Four spinless fermions on a ring with a lattice of two wells

Four spinless fermions (ħ = m = 1) move in the continuum on a ring of circumference 10, with −5 ≤ x ≤ 5, in the potential v(x) = −2 cos(πx/2.5). They have the softened dipolar repulsion w(r) = 0.5/(r² + 0.5625)^(3/2) along the chord r = (10/π)|sin(πΔx/10)|. E is the lowest level without flux. What does a flux Φ of half a quantum do?

Bounds, including those on w and one-particle levels, are rounded outwards (lower ones down, upper ones up). Gaps come from the printed numbers.

The lowest one-particle levels are:
Φ | orbital | free wavenumber | energy to first order in v | certified at least
0 | 1 | 0 | 0 + 0 | −1.166
0 | 2, 3 | ±(1/5)π | 0.197 + 0 ± 1.000 | −1.164, 0.359
0 | 4, 5 | ±(2/5)π | 0.790 + 0 ± 0 | 0.405, 1.477
0 | 6, 7 | ±(3/5)π | 1.777 + 0 ± 0 | 1.822, 2.291
0 | 8 | ±(4/5)π | 3.158 + 0 ± 0 | 3.288
½ | 1, 2 | ±(1/10)π | 0.049 + 0 ± 0 | −1.165, −1.165
½ | 3, 4 | ±(3/10)π | 0.444 + 0 ± 0 | 0.381, 0.381
½ | 5, 6 | ±(1/2)π | 1.234 + 0 ± 0 | 1.609, 1.609
Dropping w gives E ≥ −1.166 − 1.164 + 0.359 + 0.405 = −1.566, and w ≥ w(10/π) ≥ 0.014 for each of six pairs raises that to −1.482.

A preliminary trial state gives E ≤ −1.02. Bazley's inequality w ≥ P[P(w + c)⁻¹P]⁻¹P − c holds for any projection P and shift c > 0. If P keeps the orbital products with energy under the cutoff −1.02 + 6c, all others stay at or above −1.02, and a finite matrix gives the bound. Projected singly, the pairs in the orbitals (1,2,3,4), even or odd under exchange, would trade means for harmonic means:
pair | number | ⟨w⟩ | 1/⟨1/(w + 0.05)⟩ − 0.05
(1,2) odd | 1 | 0.3325 − 0.3166 ≈ 0.0159 | 0.0158
(1,3) odd | 1 | 0.217 − 0.091 ≈ 0.126 | 0.048
(1,4) odd | 1 | 0.227 − 0.095 ≈ 0.132 | 0.053
(2,3) odd | 1 | 0.217 − 0.089 ≈ 0.128 | 0.052
(2,4) odd | 1 | 0.227 − 0.096 ≈ 0.131 | 0.049
(3,4) odd | 1 | 0.226 − 0.203 ≈ 0.023 | 0.021
First order is about −1.566 + 0.0159 + 0.126 + 0.132 + 0.128 + 0.131 + 0.023 ≈ −1.010. The cutoff −0.72 keeps one state and gives −1.204. The best trial state's main configurations in the first eight orbitals have these uncertified weights.
orbitals | energy | in that matrix's lowest state | in the best trial state
(1,2,3,4) | −1.166 − 1.164 + 0.359 + 0.405 = −1.566 | 1.0000 | 0.9944
(1,3,4,6) | −1.166 + 0.359 + 0.405 + 1.822 = 1.420 | left out | 0.0015
(2,3,4,5) | −1.164 + 0.359 + 0.405 + 1.477 = 1.077 | left out | 0.0015
(1,2,4,7) | −1.166 − 1.164 + 0.405 + 2.291 = 0.366 | left out | 0.0009
(1,2,3,8) | −1.166 − 1.164 + 0.359 + 3.288 = 1.317 | left out | 0.0006
all others | – | under 0.0005 | 0.0011

Rayleigh–Ritz gives upper bounds, and gaps are relative to w's effect, 0.540.
c | cutoff | states | lower | upper | gap | time
0.05 | −0.72 | 1 | −1.21 | −1.00 | 39% | 20 ms
0.3 | 0.78 | 7 | −1.12 | −1.00 | 22% | 30 ms
0.5 | 1.98 | 20 | −1.068 | −1.020 | 8.9% | 30 ms
1 | 4.98 | 84 | −1.041 | −1.024 | 3.1% | 40 ms
2 | 10.98 | 405 | −1.0296 | −1.0260 | 0.67% | 0.16 s
3 | 16.98 | 1032 | −1.02726 | −1.02639 | 0.16% | 0.58 s
So −1.02726 ≤ E ≤ −1.02639. The trial state has ⟨Σw⟩ ≈ 0.519 and largest natural occupations 1.000, 1.000, 1.000, 1.000.

The same method encloses the other state.
state | bound without w | main orbitals and weight | lower | upper | minus E
lowest level at Φ = ½ | −1.568 | degenerate | −1.02997 | −1.02907 | [−0.00358, −0.00181]
The flux lowers the ground state by between 0.00181 and 0.00358.

Other repulsions give:
w | ground state at Φ = 0 | at Φ = ½ | shift
0.05/(r² + 0.5625)^(3/2) | [−1.50831, −1.50824] | [−1.51038, −1.51031] | [−0.00214, −0.00200]
0.125/(r² + 0.5625)^(3/2) | [−1.42616, −1.42583] | [−1.42832, −1.42799] | [−0.00249, −0.00183]
0.25/(r² + 0.5625)^(3/2) | [−1.2915, −1.2903] | [−1.2938, −1.2926] | [−0.0035, −0.0011]
0.75/(r² + 0.5625)^(3/2) | [−0.7767, −0.7703] | [−0.7798, −0.7734] | [−0.0095, 0.0033]